Glauber dynamics of the Ising model with mixed couplings in a field on the centred square lattice

Every site of the centred square lattice (each corner site has 4 axial bonds and 4 diagonal bonds; each centre site has 4 diagonal bonds) has a spin + or −. A configuration's weight has a factor 5/4 per axial bond with equal spins, 3/4 per diagonal bond with equal spins and 2 per +. At rate 1 each site is redrawn given the rest. Bound the generator's least nonzero decay rate Δ, for all large periodic systems whose sides are multiples of 6 cells.

All bounds and ranges are rounded outwards (lower limits down, upper ones up). The percentage width comes from the printed bounds.

Dobrushin's bound. A one-site difference between two coupled copies heals at rate 1. It spreads to a neighbour no faster than its influence, the total variation by which it changes that neighbour's law. So Δ ≥ 1 − Σ influence. Throughout, outside neighbours are treated as independent, even if shared or adjacent, which only adds cases. A site's law, as one neighbour (the partner) changes, with one row for each value of its odds:
other neighbours | odds +:− without the partner | P(+) if the partner is +, − | influence (decimals rounded up)
corner site, axial bond (largest only):
axial +++, diagonal ++++ | 10125:8192 | 50625/83393, 2025/4073 | 0.1099
axial ++−, diagonal ++++ | 405:512 | 2025/4073, 81/209 | 0.1097
axial ++−, diagonal +++− | 45:32 | 225/353, 9/17 | 648/6001
axial +−−, diagonal +++− | 9:10 | 9/17, 18/43 | 81/731
axial −−−, diagonal ++−− | 128:125 | 32/57, 512/1137 | 800/7201
corner site, diagonal bond (largest only):
axial +++−, diagonal +++ | 675:512 | 2025/4073, 225/353 | 0.1403
axial ++−−, diagonal +++ | 27:32 | 81/209, 9/17 | 504/3553
axial ++−−, diagonal ++− | 3:2 | 9/17, 2/3 | 7/51
axial +−−−, diagonal ++− | 24:25 | 18/43, 32/57 | 350/2451
axial −−−−, diagonal +−− | 2048:1875 | 512/1137, 8192/13817 | 0.1426
centre site, diagonal bond:
diagonal +++ | 27:32 | 81/209, 9/17 | 504/3553
diagonal ++− | 3:2 | 9/17, 2/3 | 7/51
diagonal +−− | 8:3 | 2/3, 32/41 | 14/123
diagonal −−− | 128:27 | 32/41, 512/593 | 0.0830
With the largest influences rounded up, weighting corner and centre sites 10:7 multiplies each term by the neighbour's weight over the site's, and 1 − max(4·0.1111 + (14/5)·0.1419, (40/7)·0.1428) gives Δ ≥ 0.158.

Pairs. Minus the generator is a sum H of projectors hₓ = 1 − (conditional average over site x), which commute unless adjacent, so H² ≥ H + Σ{h,h′} over bonds. Also {h,h′} ≥ −c(th + h′/t) for any t > 0, with c the two sites' maximal correlation given the rest. The largest distinct values:
bond | their odds without each other | joint weights | c²
axial | 10125:8192, 128:125 | [[1620000,1265625], [1048576,1280000]] | 0.01221
axial | 9:10, 9:10 | [[81,72], [72,100]] | 2916²/(153·172·153·172) = 0.01228
axial | 9:10, 128:125 | [[576,450], [512,625]] | 129600²/(1026·1137·1088·1075) = 0.01231
axial | 128:125, 128:125 | [[16384,12800], [12800,15625]] | 0.01234
diagonal | 675:512, 27:32 | [[18225,28800], [18432,16384]] | 0.01989
diagonal | 27:32, 27:32 | [[729,1152], [1152,1024]] | 580608²/(1881·2176·1881·2176) = 0.02012
diagonal | 24:25, 27:32 | [[162,256], [225,200]] | 25200²/(418·425·387·456) = 0.02026
diagonal | 2048:1875, 27:32 | [[41472,65536], [50625,45000]] | 0.02023
So c ≤ 0.1111 on axial bonds and 0.1424 on diagonal bonds. Then weighting corner and centre sites 13:9 multiplies each term by the neighbour's weight over the site's, and 1 − max(4·0.1111 + (36/13)·0.1424, (52/9)·0.1424) gives Δ ≥ 0.161.

Clusters. A semidefinite program shares the products in H² among the bonds and the connected sets of k sites, so that each set's Σb{h,h′} + Σah is ≥ 0 for every boundary. Then Δ ≥ 1 − Σa, summed over the sets that contain a site.
k | shapes | boundary cases | Δ ≥ (each a constant) | Δ ≥ (each a depends on the neighbours) | unknowns in the latter | seconds
2 | 2 | 290 | 0.166 | 0.246 | 88 | 0.2
3 | 5 | 5908 | 0.180 | 0.263 | 471 | 16
Without the positive products of non-neighbours, k = 3 gives 0.261.

Upper bound. Δ ≤ ⟨H²⟩/⟨H⟩ for any test function. Take Σεₓuₓ, with u = 1, −1 on +, − and ε changing sign across diagonal bonds only, of size 3:2 on corner and centre sites. With dₓ = hₓuₓ, the ratio is 1 + 2Σ_bonds Re(ε*ε′)⟨dd′⟩/Σ_sites |ε|²⟨d²⟩. Each average lies between its extremes over all boundary conditions of a surrounding patch:
patch | ⟨d²⟩ corner | ⟨d²⟩ centre | ⟨dd′⟩ axial | ⟨dd′⟩ diagonal | Δ ≤
14 sites (0.09 s) | 0.624 to 0.864 | 0.785 to 0.947 | −0.0864 to −0.0493 | 0.084 to 0.112 | 0.498
20 sites (1 s) | 0.667 to 0.852 | 0.835 to 0.936 | −0.0834 to −0.0534 | 0.087 to 0.11 | 0.466
Per cell, the last is 1 + (−36·0.0534 − 48·0.087)/(9·0.852 + 4·0.936). So 0.263 ≤ Δ ≤ 0.466, a width of 44% of the upper bound.